Casimir inequalities for the spin-(½, 1) Heisenberg dimerized J₁–J₂ chain

Each cell n ∈ ℤ has spins aₙ and bₙ of lengths ½ and 1 (ħ = 1), and

H = Σₙ [4 aₙ·bₙ − 2 bₙ·aₙ₊₁ + 3 (aₙ·aₙ₊₁ + bₙ·bₙ₊₁)].

Bound the ground-state energy per cell, e, in exact rationals by adding angular momenta.

Bounds and percentage ranges are rounded outwards (lower ends down, upper ends up). The gap and percentages come from the printed bounds.

Averaged over n, let x = ⟨aₙ·bₙ⟩, y = ⟨bₙ·aₙ₊₁⟩, z = ⟨aₙ·aₙ₊₁⟩ and u = ⟨bₙ·bₙ₊₁⟩, so that e = 4x − 2y + 3z + 3u. A block here is two groups of spins, with one coupling inside each and one between them. The pairs in a group of total length A add up to [A(A + 1) − Σs(s + 1)]/2, and groups of lengths A ≥ B have a scalar product in [−B(A + 1), AB]. A block's lowest level is a linear inequality on the means, and a linear program combines these.

Single bonds give x ≥ −1, y ≤ 1/2, z ≥ −3/4 and u ≥ −2, so e ≥ −4 − 1 − 9/4 − 6 = −53/4 = −13.25.

Blocks of three spins:
- a₁·(b₁ + a₂) ≥ −½×(3/2 + 1), so x + z ≥ −5/4 (the last optimum had −7/4).
- b₂·(b₁ + b₃) ≥ −1×(2 + 1), so u ≥ −3/2 (was −2).
Then e = x + 3(x + z) − 2y + 3u ≥ −1 − 15/4 − 1 − 9/2 = −41/4 = −10.25. An optimal point is x = −1, y = 1/2, z = −1/4, u = −3/2.

Blocks of four spins:
- a₂·(a₁ + b₂ + a₃) ≥ −½×(2 + 1), so x + 2z ≥ −3/2.
- b₂·(b₁ + a₂ + b₃) ≥ −1×(5/2 + 1), so x + 2u ≥ −7/2 (was −4).
Then e = 2(x + z) + (1/2)(x + 2z) + (3/2)(x + 2u) − 2y ≥ −5/2 − 3/4 − 21/4 − 1 = −19/2 = −9.5. An optimal point is x = −1, y = 1/2, z = −1/4, u = −5/4. Such blocks of five or six gain nothing in x, y, z and u alone.

All two-group blocks of up to six among seven consecutive spins (ordered a₁, b₁, a₂, …), with 12 unknowns, stay at −19/2.

From above, take products of blocks in which two groups at full length are coupled to their least total spin. The projection theorem gives the moments, and a bond between blocks has their product. Periods of 1, 2, 3 and 4 cells were searched.
- Single spins, repeated every two cells: point a₁, b₂ up and b₁, a₂ down. Then x = −1/2, y = 1/2, z = −1/4 and u = −1, so e ≤ −27/4 = −6.75.
- Pairs: nothing lower was found.
- Up to four spins, repeated every four cells: couple a₁ + b₂ + a₃ (spin 2) with a₂ to total spin 3/2, pointing up, so that, for example, ⟨a₂·b₂⟩ = −3/4, ⟨a₁·a₂⟩ = −3/8, ⟨bᶻ₂⟩ = 9/10, ⟨aᶻ₁⟩ = 9/20 and ⟨aᶻ₂⟩ = −3/10; couple b₃ + a₄ + b₅ (spin 5/2) with b₄ to total spin 3/2, pointing down, so that, for example, ⟨a₄·b₄⟩ = −7/10, ⟨b₃·b₄⟩ = −7/5, ⟨aᶻ₄⟩ = −21/50, ⟨bᶻ₃⟩ = −21/25 and ⟨bᶻ₄⟩ = 3/5. Then x = (−2×189/500 − 3/4 − 7/10)/4 = −1103/2000, y = (63/250 + 2×1/2 + 27/100)/4 = 761/2000, z = (−2×3/8 − 2×189/1000)/4 = −141/500 and u = (−2×189/250 − 2×7/5)/4 = −539/500, so e ≤ −7047/1000 = −7.047.

Numerically, weighted clusters of 10 spins certify e ≥ −8.786 (3 s for the best cluster tried), and a matrix-product state of bond dimension 32 certifies e ≤ −8.625 (1 s). The gap between the rational bounds −19/2 and −7047/1000 is 2.45, about 28% of |e| ≈ 8.625. By the numerical bounds, the rational lower bound's own error is 29 to 36% of that gap.

The matrix-product state has x = −0.769, y = 0.462, z = −0.308 and u = −1.234 (uncertified). Its excess over −19/2 is the sum of each inequality's slack times its multiplier:

inequality | slack | multiplier | product
x + z ≥ −5/4 | 0.173 | 2 | 0.346
x + 2z ≥ −3/2 | 0.115 | 1/2 | 0.058
x + 2u ≥ −7/2 | 0.263 | 3/2 | 0.395
y ≤ 1/2 | 0.038 | 2 | 0.076

These products, from the rounded means, add up to 0.875.

With coupling J on the z and u bonds, e = 4x − 2y + Jz + Ju. Other blocks then matter too:
- a₂·(a₁ + a₃) ≥ −½×(1 + 1), so z ≥ −1/2.

J | optimal x, y, z, u | e ≥
0 to 4 | −1, 1/2, −1/4, −5/4 | −5 − (3/2)J
4 to 16 | −1/2, 1/2, −1/2, −3/2 | −3 − 2J